A sum of squares for two coupled anharmonic coordinates

(a) A particle in two dimensions has H = −∇² + V with V = 2x⁴ − x³y/4 + 2y⁴ + x²y (ħ²/2m = 1). E₀ is its lowest energy. Enclose E₀ between a sum of squares and a Gaussian.
(b) As in (a), with V = 2x⁴ − 2x³y + 2y⁴ + x²y.

Bounds are rounded outwards (lower ones down, upper ones up). Gaps and percentages come from the rounded numbers as printed.

(a) For any real vector field W, H = ΣAᵢ†Aᵢ + U with Aᵢ = ∂ᵢ + Wᵢ and U = V + div W − |W|². So E₀ ≥ min U.

W = (x, y) has div W = 2 and |W|² = x² + y², so
  U = 2x⁴ − x³y/4 + 2y⁴ + x²y − x² − y² + 2
    = 2(x² − xy/16 − y²/8 + y/4 − 1/4)² + (63/32)(−xy/126 + y² + 2y/63 − 26/63)² + (31/63)(xy + 2y/31 − 19/248)² + (23/62)(y + 19/46)² + 2169/1472
and E₀ ≥ 2169/1472 > 1.47.

W = (7x/6, 7y/6 + 1/6) has div W = 7/3 and |W|² = 49x²/36 + 49y²/36 + 7y/18 + 1/36, so
  U = 2x⁴ − x³y/4 + 2y⁴ + x²y − 49x²/36 − 49y²/36 − 7y/18 + 83/36
    = 2(x² − xy/16 − y²/16 + y/4 − 49/144)² + (255/128)(−xy/255 + y² + 4y/255 − 977/2295)² + (247/1020)(xy + 32y/247 − 421/2223)² + (119/988)(y − 5/119)² + 65701/38556
and E₀ ≥ 65701/38556 > 1.70.

Upper bound. Let ψ² be Gaussian with covariance C = [[α, κ], [κ, β]] and mean (x₀, y₀), so that its kinetic energy is tr C⁻¹/4. Here ⟨V⟩ = 2x₀⁴ + 12x₀²α + 6α² − x₀³y₀/4 − 3x₀²κ/4 − 3x₀y₀α/4 − 3ακ/4 + 2y₀⁴ + 12y₀²β + 6β² + x₀²y₀ + 2x₀κ + y₀α. With α = 1/4, β = 1/4, κ = 0, x₀ = 0 and y₀ = 0, E₀ ≤ (1 + 1) + (3/8 + 3/8) = 11/4 = 2.75.

So 1.70 ≤ E₀ ≤ 2.75, a gap of 39% of the zero-point energy (2.66). Numerically (uncertified) E₀ ≈ 2.661. On the same scale the lower bounds 1.47 and 1.70 miss it by 45% and 36%, and the upper by 3.3%.

(b) W = (x/2, y/2) has div W = 1 and |W|² = x²/4 + y²/4, so
  U = 2x⁴ − 2x³y + 2y⁴ + x²y − x²/4 − y²/4 + 1
    = 2(x² − xy/2 − y²/2 − 3/16)² + (3/2)(−xy/3 + y² − 5/24)² + (4/3)(xy + 3x/8 − 7/32)² + (5/16)(x + 7/20)² + 61/80
and E₀ ≥ 61/80 > 0.76.

W = (7x/6 − y/6 + 1/6, −x/6 + 7y/6 + 1/6) has div W = 7/3 and |W|² = 25x²/18 − 7xy/9 + 25y²/18 + x/3 + y/3 + 1/18, so
  U = 2x⁴ − 2x³y + 2y⁴ + x²y − 25x²/18 + 7xy/9 − 25y²/18 − x/3 − y/3 + 41/18
    = 2(x² − xy/2 − y²/6 + 5y/24 − 7/18)² + (35/18)(−3xy/35 + y² + 9x/70 + y/28 − 7/15)² + (16/105)(xy + 11x/16 − 15y/64 − 49/96)² + (1/16)(x + y/4 + 1/18)² + (25/384)(y + 2/15)² + 979/648
and E₀ ≥ 979/648 > 1.51.

W = (x − y/6, x²/2 − x/6 + 7y/6) has div W = 13/6 and |W|² = x⁴/4 − x³/6 + 7x²y/6 + 37x²/36 − 13xy/18 + 25y²/18, so
  U = 7x⁴/4 − 2x³y + 2y⁴ + x³/6 − x²y/6 − 37x²/36 + 13xy/18 − 25y²/18 + 13/6
    = (7/4)(x² − 4xy/7 − 4y²/21 + x/21 − 43/126)² + (122/63)(−6xy/61 + y² + x/122 − 611/1464)² + (14/183)(xy − 25x/56 − 131/168)² + (33/224)(x + 17/297)² + 135023/85536
and E₀ ≥ 135023/85536 > 1.57.

Upper bound. Here ⟨V⟩ = 2x₀⁴ + 12x₀²α + 6α² − 2x₀³y₀ − 6x₀²κ − 6x₀y₀α − 6ακ + 2y₀⁴ + 12y₀²β + 6β² + x₀²y₀ + 2x₀κ + y₀α. With α = 1/4, β = 1/4, κ = 1/30, x₀ = −1/30 and y₀ = −1/20, E₀ ≤ (225/221 + 225/221) + (76613/202500 − 3559/67500 + 30601/80000 − 133/9000) < 2.73.

So 1.57 ≤ E₀ ≤ 2.73, a gap of 44% of the zero-point energy (2.64). Numerically (uncertified) E₀ ≈ 2.620. On the same scale the lower bounds 0.76, 1.51 and 1.57 miss it by 70%, 42% and 40%, and the upper by 4.2%.